Second-order bounds on the occupation of 7σ in BP

BP has a bond of 1.66 Å, with z pointing from B to P. Ĥ is the Coulomb Hamiltonian of 8 electrons (12 more are frozen) in 8 orbitals: 5σ² 6σ² 2π⁴ of Hartree–Fock (RHF) in cc-pVTZ, and the span of their 4 most occupied MP2 natural virtuals. Its rounded integrals define a finite-basis problem, not the continuum one. Energies are in Eh, with totals counted from E(RHF) = −365.238 Eh. The Fock levels are 5σ −0.823 (62% on P), 6σ −0.471 (66% on P), 2π −0.344 (58% on P), 7σ 0.011 (71% on B), 3π 0.148 (57% on B) and 8σ 0.435. Percentages are uncertified weights of orbitals on atoms and, below, of vectors in excitations i → a of the RHF determinant (only the largest are listed).

ψ is the lowest of 492 ¹A₁ states (in C₂v), and A is the occupation of 7σ, the number of electrons in that orbital. Operators are projected on these states. Enclose ⟨A⟩ in ψ with a width quadratic in the error of the trial states φ: the normalized Møller–Plesset wavefunctions through a given order. A sharp floor under the second level may be used. Bounds are rounded outwards. Widths are taken from the printed bounds; other table entries, intermediate steps and diagnostics use unrounded values.

As exceptions, shares of the width and ratios quoted in the text come from the printed numbers. The bound s on the sine of φ's angle to ψ is rounded up.

The one-electron matrix of A has the rounded eigenvalues 0 (×7), 1. Filling the unrounded ones from either end with 4 pairs gives A₋ = 0 ≤ A ≤ A₊ = 2. The second ¹A₁ level (76% 2π² → 7σ²), rounded down, is β = 0.061. A verified Cholesky factorization of Ĥ − β plus a rank-one term proves that only ψ lies below it (this step needs the whole matrix, and is not timed below). Let E and a be the means in φ, r = (Ĥ − E)φ, σ = ‖r‖ and f = (A − a)φ. By Temple and Eckart, the sine of φ's angle to ψ is at most s = σ/√(σ² + (β − E)²).

For x ⊥ φ, subtracting [Ĥ, |x⟩⟨φ| − |φ⟩⟨x|] from A leaves ⟨A⟩ unchanged since ψ is an eigenstate (the hypervirial theorem). In φ, the mean becomes a′ = a − 2⟨r, x⟩ and the spread ρ = ‖f − Kx‖, where K is Ĥ − E projected off φ. Splitting ψ along and across φ then puts ⟨A⟩ between a′ ∓ 2sρ + s²(A∓ − a′ ∓ 2σ‖x‖), and solving Kx ≈ f removes the term linear in s.

Order 8 has E = −0.1262 and σ = 0.01775, so s = 0.01775/√(0.01775² + 0.1872²) < 0.0945. It has a = 0.1204, ‖f‖ = 0.4067 and ⟨r, f⟩ = −0.000716. On f, K has mean 0.55967 and root mean square 0.64628, so the best multiple is x = (0.55967/0.64628²) f = 1.34 f, with ρ = 0.4067×√(1 − (0.55967/0.64628)²) ≈ 0.203. With x minimizing ρ among m vectors f, Kf, …:
m | ms | ρ | ‖x‖ | a′ | 2sρ | lower | upper
0 | – | 0.407 | 0 | 0.1204 | 0.0768 | 0.04 | 0.22
1 | 2 | 0.203 | 0.545 | 0.1223 | 0.0384 | 0.082 | 0.178
2 | 10 | 0.140 | 0.750 | 0.1234 | 0.0265 | 0.095 | 0.167
4 | 17 | 0.0650 | 0.993 | 0.1240 | 0.0123 | 0.110 | 0.154
8 | 26 | 0.0113 | 1.12 | 0.1246 | 0.00214 | 0.120 | 0.144
16 | 36 | 0.000295 | 1.13 | 0.1245 | 5.56×10⁻⁵ | 0.123 | 0.142

At m = 16 the bounds are 0.1245 − 5.56×10⁻⁵ − 0.00892×(0.125 + 0.040) and 0.1245 + 5.56×10⁻⁵ + 0.00892×(1.875 + 0.040). The two terms in ρ are then 0.59% of the width, against 85% at m = 0. The last x is 26% 6σ² → 7σ², 21% 6σ → 7σ and 16% 6σ 2π → 7σ 3π, and its largest contributions to a′ − a are 0.0043 (6σ² → 7σ²), −0.0029 (6σ → 7σ) and 0.0023 (6σ 2π → 7σ 3π).

Diagonalization gives 0.125, from which these errors are counted. Each row uses the first m within 15% of its best width (before clipping to A's range), and the last column divides its width by 0.125, the distance from RHF's 0 to the uncertified true 0.125 (A₋ or A₊ marks a bound no better than that):
φ | dimension | σ | s | error of a | of the last a′ | width at m = 0 | m used | lower | upper | relative width
RHF | 1 | 0.351 | 0.986 | −0.12 | −0.12 | 2.0 | 0 | A₋ | A₊ | 16
order 1 | 51 | 0.189 | 0.762 | −0.076 | −0.038 | 1.6 | 2 | A₋ | 1.4 | 11
order 2 | 333 | 0.105 | 0.507 | −0.058 | −0.014 | 0.90 | 8 | 0.02 | 0.65 | 5.0
order 3 | 485 | 0.0761 | 0.384 | −0.036 | −0.0070 | 0.65 | 8 | 0.07 | 0.43 | 2.9
order 4 | 492 | 0.0580 | 0.299 | −0.025 | −0.0030 | 0.50 | 8 | 0.09 | 0.31 | 1.8
order 6 | 492 | 0.0328 | 0.173 | −0.011 | −0.00070 | 0.31 | 8 | 0.114 | 0.187 | 0.58
order 8 | 492 | 0.0178 | 0.0945 | −0.0043 | −0.00016 | 0.18 | 16 | 0.123 | 0.142 | 0.15

For RHF the commutator gains less than 15%. From order 1 to order 8, s falls 8.1-fold, the plain width 8.9-fold and the corrected one 74-fold. The largest changes of occupation from RHF are 5σ −0.019, 6σ −0.133, 2π −0.177, 7σ +0.125 and 3π +0.186 (uncertified).

Changing B–P from 1.66 Å, with new orbitals, order 8 gives:
B–P | RHF | range | s | m | ρ | a′ | lower | upper
1.40 Å | 0 | [0, 2] | 0.018 | 16 | 8.6×10⁻⁵ | 0.09045 | 0.09041 | 0.09104
1.90 Å | 0 | [0, 2] | 0.69 | 8 | 0.024 | 0.1 | A₋ | 1.2
2.20 Å | 0 | [0, 2] | 1.0 | 0 | 0.44 | 0.1 | A₋ | A₊
2.70 Å | 0 | [0, 2] | no bound | – | – | – | – | –